Frustrating spins 1/2 on a 13-site fragment of the triangular lattice

All 13 sites have spin s = 1/2. H = Σ J Sᵢ·Sⱼ over 22 bonds:
J = 1 on 1–2, 2–3, 2–5, 3–6, 4–8, 4–9, 5–6, 5–11, 6–7, 6–12, 7–8, 8–13, 9–13, 10–11, 11–12
J = x on 1–5, 2–6, 3–7, 5–10, 6–11, 7–12, 8–9
As x rises from 0, bound the first point x* at which the ground state's total spin changes.

Bounds are rounded outwards (lower ones down, upper ones up), and the intercepts and slopes of the states' lines are rounded up. Percentages come from the printed bounds.

Write H = A + xB. For x ≤ 0, Lieb–Mattis applies to the sublattices {1,3,4,5,7,10,12,13} and {2,6,8,9,11}, of spins 8×1/2 = 4 and 5×1/2 = 5/2, so S = 3/2. Let E be the lowest energy with S = 3/2, and F that of the other 6 sectors. Certified diagonalization (0.2 s) gives, at x = 0:
S | multiplets | energy ≥ | slope ⟨B⟩ ≤
1/2 | 429 | −5.730 | 0.796
3/2 | 572 | −6.017 | 1.423
5/2 | 429 | −4.861 | 1.436
7/2 | 208 | −3.346 | 1.429
9/2 | 65 | −1.361 | 1.367
The 2 sectors left out have energy ≥ 0.882.

Split B into solvable pieces, with S(…) summing spins:
  S₅·S(1,10) ≥ −(1/2)×(1 + 1) = −1
  S₆·S(2,11) ≥ −(1/2)×(1 + 1) = −1
  S₇·S(3,12) ≥ −(1/2)×(1 + 1) = −1
  S₈·S₉ ≥ −(1/2)×(1/2 + 1) = −0.75
So B ≥ −1 − 1 − 1 − 0.75 = −3.75. By Weyl, F ≥ −5.73 − 3.75x while E's state at x = 0 gives E ≤ −6.016 + 1.423x, so x* ≥ 0.286/5.173 ≥ 0.0552.

E and F are concave, so they lie above their chords and below their states' lines ⟨A⟩ + x⟨B⟩. The spin holds while one of E's lines is under F's chords, and has changed once one of F's lines is under E's chords. A coarse scan first finds the spin changed at x = 0.5, so start there.
x = 0.5: E ≥ −5.374 with line −5.91 + 1.075x, and F ≥ −5.514 (S = 1/2) with line −5.525 + 0.024x.
  −6.016 + 1.423x minus F's chord is −0.286 at 0 and 0.2095 at 0.5, so x* ≥ 0.5×0.286/0.4955 ≥ 0.28.
  −5.525 + 0.024x minus E's chord is 0.492 at 0 and −0.139 at 0.5, so x* ≤ 0.5×0.492/0.631 ≤ 0.39.
x = 0.35: E ≥ −5.548 with line −5.978 + 1.231x, and F ≥ −5.538 (S = 1/2) with line −5.638 + 0.287x.
  [0, 0.35] is safe: at worst, at 0.35, −5.547 < −5.538.
  −5.978 + 1.231x minus F's chord is −0.00915 at 0.35 and 0.1515 at 0.5, so x* ≥ 0.35 + 0.15×0.00915/0.16065 ≥ 0.3585.
  −5.638 + 0.287x minus E's chord is 0.01045 at 0.35 and −0.1205 at 0.5, so x* ≤ 0.35 + 0.15×0.01045/0.13095 ≤ 0.3620.
x = 0.364: E ≥ −5.5303 with line −5.9739 + 1.2188x, and F ≥ −5.5341 (S = 1/2) with line −5.6303 + 0.2646x.
  −5.9739 + 1.2188x minus F's chord is −0.00932 at 0.35 and 0.0038432 at 0.364, so x* ≥ 0.35 + 0.014×0.00932/0.0131632 ≥ 0.3599.
  −5.6303 + 0.2646x minus E's chord is 0.01031 at 0.35 and −0.0036856 at 0.364, so x* ≤ 0.35 + 0.014×0.01031/0.0139956 ≤ 0.3604.

So 0.3599 ≤ x* ≤ 0.3604. The width is 0.14% of the lower end, and Weyl's bound reached 15% of that end. To first order in x, S = 1/2 would cross at (−5.73 + 6.017)/(1.423 − 0.796) ≈ 0.458. Classical spins start to cant near 0.325. Further diagonalization finds a ground state with S = 1/2 at x = 0.362, 0.5, 1, 1.5, 2, 3, 5 and 10.